Exactly solvable pieces for the mixed-spin (3/2, 1/2) Heisenberg model on the two-sublattice diamond lattice

Spins 3/2 (A sites) and 1/2 (B sites) sit on the infinite diamond lattice. Its 3D cell has two sites (A, B), and B(1,0,0) is B shifted by (1,0,0) cells. Each cell's four bonds are equivalent, with J = 1: A–B, A–B(1,0,0), A–B(0,1,0), A–B(0,0,−1).
H = Σ J Sᵢ·Sⱼ counts each bond once, with ħ = 1. Bound the ground-state energy per site, e.

Decimal bounds are rounded outwards (lower ones down, upper ones up). Gaps and percentages come from the printed numbers.

Let c be the mean of ⟨S·S⟩ over the bonds. There are 2 bonds per site, so e = 2c. An operator inequality on a small piece, averaged over its symmetry copies, constrains c in any state. Minimizing e under such constraints gives a lower bound. A piece's sites are numbered as listed, and a sum of spins shares its letter with its quantum number.

Single bonds allow −5/4 ≤ c ≤ 3/4 for spins 1/2 and 3/2, so e ≥ −5/2, with the optimum c = −5/4.

Stars.
(a) On the four-arm star {B, A, A(−1,0,0), A(0,−1,0), A(0,0,1)}, K = S₂+S₃+S₄+S₅ and T = S₁+K give S₁·K = (1/2)T(T+1) − (1/2)K(K+1) − 3/8, with minimum −7/2 at (K, T) = (6, 11/2) (next −3 at (5, 9/2), then −5/2 at (4, 7/2)). Its four bonds give 4c ≥ −7/2, which the last optimum's −5 violates.
By (a), e = (1/2)(4c) ≥ −7/4, now at c = −7/8.

Trial states give upper bounds.
Put B down and A up in every cell. Then 4 of 4 bonds are antiparallel, so c = −3/4 and e ≤ −3/2 = −1.5.
On each antiparallel bond, with i up and j down, now apply exp(−2iθ SˣᵢSʸⱼ), and write s = sin θ, u = cos θ. These gates commute, and a partner of spin S shortens a site's mean spin by u^(2S). Summing 2S over a site's partners gives m = 4 (A) and 12 (B). With g = uᵐ⁻¹, a gated bond's ⟨S·S⟩ is multiplied by gᵢgⱼ + s(gᵢ + gⱼ):
  c = −(3/4)u¹⁴ − (3/4)su³ − (3/4)su¹¹
At s = 0.13, c ≈ −0.84946 and e ≤ −1.6989.

Each row keeps the pieces above it, except in the last column. Gaps run from the exact fractions above to the −1.6989 of the gated state, relative to its magnitude.
pieces added | inequalities kept for these pieces (the strongest for each left side) | e ≥ | gap | e ≥ from these and single bonds
single bonds | 2 | −2.5000 | 47% | −2.5000
stars | 1 | −1.7500 | 3.0% | −1.7500

So −1.7500 ≤ e ≤ −1.6989.